Free energy of the lattice gas with at most three particles to a bond on the square lattice

The infinite square lattice has a site at each integer (x,y). Bonds join sites that differ by (1,0) or (0,1). Each site holds n = 0 to 3 particles, and cᵢⱼ is 1 if nᵢ + nⱼ > 3 and otherwise 0. The Boltzmann weight has a factor (1 − cᵢⱼ) for each bond and 8^nᵢ for each site. Z sums these weights on a box of N sites with free boundaries. Bound p = lim (ln Z)/N, which is −βf per site.

Bounds are rounded outwards (lower ones down, upper ones up). Gaps and percentages come from the printed numbers, unless stated otherwise.

Label sublattices by x + y mod 2, and give the states 0, 1, 2, 3 independent probabilities (1, 0, 0, 0) on sublattice 0; (1/398, 5/398, 22/199, 174/199) on sublattice 1, which breaks no exclusion. By Gibbs–Bogoliubov, p is at least any state's entropy plus its mean log weight, here 0.2154 + 1.4284 ln 8, so p ≥ 3.1856.

Order the sites by y, then x, and write the weight as a product of one factor W per site, which depends on that site and on a few earlier ones, its shield. Summing over the last site turns its W into a number R(shield), and so on backwards, so each site multiplies Z by between min R and max R. Moving a positive factor from some sites in one W to their translates in another leaves p unchanged, and can make R more even. Site 0 is the origin, and its shield is the first k of 1, 2, … = (−1,0), (0,−1), (1,−1), (2,−1), (3,−1), (−2,0), (4,−1). States that break an exclusion within the shield cannot occur, and are left out.

With nothing moved, only the sites that interact with site 0 matter.
W = (1 − c₀₁)(1 − c₀₂) · 8^n₀, so R(00) = 1 + 8 + 64 + 512 = 585, R(01) = R(10) = R(11) = 1 + 8 + 64 = 73, R(02) = R(12) = R(20) = R(21) = R(22) = 1 + 8 = 9, and otherwise R = 1.
Hence 1 ≤ e^p ≤ 585, and 0.000 ≤ p ≤ 6.372.

At k = 2, move factors from 2 to 0 and 1 to 0.
W = (1 − c₀₁)(1 − c₀₂) · 8^n₀ · (4/7)^(n₀ − n₂) · (5/6)^(n₀² − n₁²), so R(00) = 1 + 3.810 + 10.078 + 18.515 ≈ 33.40, R(01) = 26.05, R(02) = 14.73, R(03) = 5.359, R(10) = 17.87, R(11) = 31.26, R(12) = 17.68, R(13) = 6.431, R(20) = 9.973, R(21) = 17.45, R(22) = 30.54, R(23) = 11.11, R(30) = 5.160, R(31) = 9.030, R(32) = 15.80, R(33) = 27.65.
Hence, rounding outwards, 5.159 ≤ e^p ≤ 33.41, and 1.640 ≤ p ≤ 3.509.

At k = 3, move factors from 3 to 0; 1 to 0; 2 to 0; 1,2 to 0,3 and 2,3 to 1,0.
With the exclusion already obeyed on 2–3, W = (1 − c₀₁)(1 − c₀₂) · 8^n₀ · (7/5)^(n₀ − n₃) · (2/3)^(n₀² − n₁²) · (7/10)^(−n₀n₃ + n₀² + n₁n₂ − n₂²) · (5/6)^(n₀n₁ − n₂n₃). The 40 sums run from R(130) = 12.75 to R(300) = 38.44.
Hence, rounding outwards, 12.74 ≤ e^p ≤ 38.45, and 2.544 ≤ p ≤ 3.650.

Next, arbitrary moved factors are optimized for each side separately, the lower one by a local search. The upper bound is then the Markov entropy decomposition, which replaces the entropy per site by that of a site given its shield. Gaps are relative to Δ ≈ 3.22, the midpoint of the best bounds.
k | shield states | p ≥ | p ≤ | gap/Δ | time
2 | 16 | 3.039 | 3.436 | 12% | 0.09 s
3 | 40 | 3.039 | 3.266 | 7.0% | 0.2 s
4 | 120 | 3.039 | 3.265 | 7.0% | 0.2 s
5 | 340 | 3.039 | 3.265 | 7.0% | 0.3 s
6 | 850 | 3.062 | 3.253 | 5.9% | 0.6 s
7 | 2,460 | 3.062 | 3.253 | 5.9% | 3 s

Adding (1,−1) at k = 3 divides the gap by 1.7, while adding (4,−1) at k = 7 doesn't change it to the digits shown. No lower bound in the table beats the product state's, so the result is 3.1856 ≤ p ≤ 3.253. The Bethe approximation, 3.1869, is not excluded by the bounds. At k = 5, the upper bound is 6.372 with nothing moved, 3.436 with one-site factors, 3.266 with pairs and 3.265 with triples, as with all factors. Leaving one site that doesn't interact with site 0 out of the k = 5 shield raises the unrounded upper bound by these shares of Δ: (1,−1) 5.3%, (2,−1) 0.014%, (3,−1) 0.0026%.

The local distribution that attains the k = 7 upper bound has, uncertified, ⟨nᵢ⟩ = 1.359, against 1.428 in the product state. With the weight 8^(nᵢ) changed to w^(nᵢ), w = 6 gives p ≤ 2.8688 and w = 32/3 gives p ≤ 3.6494. As p is convex in ln w, with slope ⟨nᵢ⟩, chords to p ≥ 3.1856 prove 1.10 ≤ ⟨nᵢ⟩ ≤ 1.62, averaged over sites.